Exactly solvable pieces for the SU(5) Heisenberg model on the hexaboride net, J = (1, 1)

SU(5) spins, each with five colours, sit on the infinite hexaboride net (octahedra joined into a cubic array). Its 3D cell has six sites (A1 to A6), and A3(1,0,0) is A3 shifted by (1,0,0) cells. Each cell's 15 bonds form two symmetry classes:
class 1, J₁ = 1: A1–A2, A1–A4, A1–A5, A1–A6, A2–A3, A2–A4, A2–A6, A3–A4, A3–A5, A3–A6, A4–A5, A5–A6 (making octahedra)
class 2, J₂ = 1: A1–A3(1,0,0), A2–A5(0,−1,0), A4–A6(0,0,1) (making dimers)
H = Σ J Pᵢⱼ counts each bond once, and Pᵢⱼ swaps two sites' colours. Bound the ground-state energy per site, e.

Decimal bounds are rounded outwards (lower ones down, upper ones up). Gaps and percentages come from the printed numbers.

Let pₖ be the mean of ⟨P⟩ over class k. The classes have 2 and 1/2 bonds per site, so e = 2p₁ + (1/2)p₂. An operator inequality on a small piece, averaged over its symmetry copies, constrains p₁ and p₂ in any state. Minimizing e under such constraints gives a lower bound. A piece's sites are numbered as listed. The sum C of all swaps within a set equals Σ (column − row) over the boxes of its Young diagram, which has at most five rows, and subsets' diagrams combine by the Littlewood–Richardson rule. Diagrams are given by row lengths, in the order of the C terms.

Single bonds allow −1 ≤ p₁, p₂ ≤ 1, so e ≥ −5/2, with the optimum p = (−1, −1).

Stars.
(a) On the five-arm star {A1, A2, A4, A5, A6, A3(1,0,0)}, P₁₂+P₁₃+P₁₄+P₁₅+P₁₆ = C(1…6) − C(2…6) has minimum −4, at [2,1⁴] [2,1³] (C = −9, −5), and next −3, for example at [2,2,1,1] [2,2,1] (C = −5, −2). Its bonds 1–2, 1–3, 1–4, 1–5 (class 1) and 1–6 (class 2) give 4p₁ + p₂ ≥ −4, which the last optimum's −5 violates.
By (a), e = (1/2)(4p₁ + p₂) ≥ −2, now at p = (−3/4, −1).

Simplices gain nothing, as p = (−3/4, −1) still satisfies the one inequality kept for these pieces: 3p₁ ≥ −3, from equal weights on the triangle {A1, A2, A6}.

Complete multipartite pieces.
(b) On the octahedron {A1, A3, A2, A5, A4, A6}, P₁₃+P₁₄+P₁₅+P₁₆+P₂₃+P₂₄+P₂₅+P₂₆+P₃₅+P₃₆+P₄₅+P₄₆ = C(1…6) − C(5,6) − C(3,4) − C(1,2) has minimum −8, at [2,1⁴] [2] [1,1] [1,1] (C = −9, 1, −1, −1), up to swapping like groups of sites, and next −6, for example at [2,1⁴] [1,1] [1,1] [1,1] (C = −9, −1, −1, −1). Its twelve bonds of class 1 give 12p₁ ≥ −8, which the last optimum's −9 violates.
By p₂ ≥ −1 and (b), e = (1/2)p₂ + (1/6)(12p₁) ≥ −1/2 − 4/3 = −11/6, now at p = (−2/3, −1).

Pieces with weighted inner bonds gain nothing, as p = (−2/3, −1) still satisfies all 14 inequalities kept for these pieces, which aren't listed here.

Trial states give upper bounds.
A group of n sites, antisymmetrized in n colours, has P = −1 inside. Between groups of n and m sites with s colours in common, ⟨P⟩ = s/(nm).
Colour {A1, A5, A6} with 1,2,3 and {A2, A3, A4} with 2,4,5, and repeat in every cell. Then p₁ = (6 × (−1) + 6 × 1/9)/12 = −4/9 and p₂ = 1/9, so e ≤ −5/6 < −0.8333.
Colour {A1, A2, A3, A5, A6} with 1,2,3,4,5, {A4, A6(0,0,1)} with 1,2 and {A1(0,0,1), A2(0,0,1), A3(0,0,1), A4(0,0,1), A5(0,0,1)} with 1,2,3,4,5, and repeat by (1,0,0), (0,1,1) and (0,1,−1). Then p₁ = (16 × (−1) + 8 × 1/5)/24 = −3/5 and p₂ = (−1 + 5 × 1/5)/6 = 0, so e ≤ −6/5 = −1.2.
Random colours have e = 1/2, and the second state gains 17/10 on that.

Each row keeps the pieces above it, except in the last column. Gaps run from the exact fractions above to the −6/5 of the second state, relative to that gain.
pieces added | inequalities kept for these pieces (the strongest for each left side) | e ≥ | gap | e ≥ from these and single bonds
single bonds | 4 | −2.5000 | 76% | −2.5000
stars | 5 | −2.0000 | 47% | −2.0000
simplices | 1 | −2.0000 | 47% | −2.5000
complete multipartite pieces | 1 | −1.8334 | 37% | −1.8334
pieces with weighted inner bonds | 14 | −1.8334 | 37% | −2.5000
Of the inequalities kept in all rows together, 18 aren't printed above, as no bound in the table needs them.

So −1.8334 ≤ e ≤ −1.2000. The second state leaves slack 1 in p₂ ≥ −1 and 4/5 in (b). Multiplied by 1/2 and 1/6, that is 79% and 21% of the gap of 19/30. With e ≤ −6/5, single bonds and the lettered inequalities force −0.667 ≤ p₁ ≤ −0.350; p₂ ≤ 0.267. Separable pairs have p₁ ≥ 0, so there are entangled bonds in class 1.

With unweighted pieces alone, the bound depends on the number of colours as follows:
colours | inequalities that decide | e ≥
2 | 4p₁ + p₂ ≥ −1 (five-arm star) | −1/2
3 | 4p₁ + p₂ ≥ −2 (five-arm star) | −1
4 | 4p₁ + p₂ ≥ −3 (five-arm star) | −3/2
5 | p₂ ≥ −1 (bond); 12p₁ ≥ −8 (octahedron) | −11/6
6 or 8 | p₁ ≥ −1 (bond); p₂ ≥ −1 (bond) | −5/2